Ising triangular-lattice fragment of five spins with a uniform cavity mode

With Pauli matrices X, Y, Z, and no cut-off on the quanta, whose energy is the unit,
H = h + a†a + gV(a + a†), g = 0.4,
h = X₁ + X₂ + X₃ + X₄ + X₅ + 0.5(Z₁Z₂ + Z₁Z₃ + Z₂Z₃ + Z₂Z₄ + Z₂Z₅ + Z₃Z₄ + Z₄Z₅),
V = Z₁ + Z₂ + Z₃ + Z₄ + Z₅.
Enclose the lowest energy E.

Bounds are rounded outwards (lower ones down, upper ones up). Gaps come from the printed numbers.

h has the lowest level −5.3396. With |A|² = A†A, dropping |a + gV|² leaves h − 0.16V² ≥ −5.932, where
V² = 5 + 2(Z₁Z₂ + Z₁Z₃ + Z₁Z₄ + Z₁Z₅ + Z₂Z₃ + Z₂Z₄ + Z₂Z₅ + Z₃Z₄ + Z₃Z₅ + Z₄Z₅).
The bound ignores the commutators
C = [h, V] = −2i(Y₁ + Y₂ + Y₃ + Y₄ + Y₅),
D = [V, C] = −4(X₁ + X₂ + X₃ + X₄ + X₅),
C†C = 20 + 8(Y₁Y₂ + Y₁Y₃ + Y₁Y₄ + Y₁Y₅ + Y₂Y₃ + Y₂Y₄ + Y₂Y₅ + Y₃Y₄ + Y₃Y₅ + Y₄Y₅).

Eigenstates have ⟨[H, Va]⟩ = ⟨(C − V)a − gV²⟩ = 0. Adding cg times this and its adjoint turns the square into |a + g(1 − c)V − gcC|², and leaves h − g²[(1 + c²)V² − c(1 − c)D + c²C†C]. Its lowest level, a lower bound on E for any c, is at least −5.693 at c = 0.1, −5.630 at 0.15, −5.605 at 0.2, −5.622 at 0.25 and −5.683 at 0.3 (near the best of eleven values tried, 10 ms in all). For c = 0.2 the operator is
h − 0.1664V² + 0.0256D − 0.0064C†C = −0.96 + 0.8976(X₁ + X₂ + X₃ + X₄ + X₅) − 0.0512(Y₁Y₂ + Y₁Y₃ + Y₁Y₄ + Y₁Y₅ + Y₂Y₃ + Y₂Y₄ + Y₂Y₅ + Y₃Y₄ + Y₃Y₅ + Y₄Y₅) + 0.1672(Z₁Z₂ + Z₁Z₃ + Z₂Z₃ + Z₂Z₄ + Z₂Z₅ + Z₃Z₄ + Z₄Z₅) − 0.3328(Z₁Z₄ + Z₁Z₅ + Z₃Z₅).

The adiabatic bound works with the coordinate q = (a + a†)/2 instead. The zero-point energy of an oscillator of frequency κ gives a†a ≥ (1 − κ²)q² − (1 − κ)/2, and what is left can be minimized at each q. The lowest level of h + 0.8qV is concave in q, so it lies above its chords, and its slope is at most 4 in size. At q = 0, ±0.4, …, ±2.4 it is at least −5.34, −5.444, −5.753, −6.254, −6.931, −7.769, −8.752. With κ = 0.55 the worst piece is −5.34 − 0.26q + 0.6975q² − 0.225, at q ≈ 0.186, so E ≥ −5.590. A finer and wider grid gives −5.544 at κ = 0.6, and a coherent state at q = 0 gives E ≤ −5.339.

Ritz gives −5.461 with 1 quantum, −5.4855 with 2, −5.49365 with 4 and −5.4941351 with 8. From below, E ≥ x if every 32×32 pivot Fₙ = h + n − x − (n + 1)g²VFₙ₊₁⁻¹V is positive, where a completed square shows Fₙ ≥ n/2 for large n. With that and Ritz at 26 quanta, E is in [−5.4941361, −5.4941360] (50 ms). Relative to the shift from h's level (≈ 0.155) the gaps are 282% (square), 72% (commutator) and 32% (adiabatic).

uncertified means | h | V² | D | C†C
lowest level at c = 0 | −5.19 | 4.63 | 19.49 | 21.24
at c = 0.2 | −5.25 | 4.18 | 19.33 | 23.38
Ritz state, with ⟨a†a⟩ ≈ 0.093 | −5.17 | 3.72 | 18.68 | 29.49

As g varies, with the lower bounds on the left:
g | square | commutator (c) | adiabatic (κ) | E | coherent state
0.1 | −5.371 | −5.354 (0.2) | −5.355 (0.97) | [−5.348, −5.347] | −5.339
0.2 | −5.467 | −5.396 (0.2) | −5.390 (0.9) | [−5.372, −5.371] | −5.339
0.3 | −5.642 | −5.473 (0.2) | −5.444 (0.8) | [−5.417, −5.416] | −5.339
0.4 | −5.932 | −5.605 (0.2) | −5.544 (0.6) | [−5.495, −5.494] | −5.339
0.6 | −7.528 | −7.051 (0.15) | −7.170 (0.05) | [−6.773, −6.772] | −6.676
0.8 | −13.199 | −13.102 (0.05) | −13.504 (0) | [−13.016, −13.015] | −12.996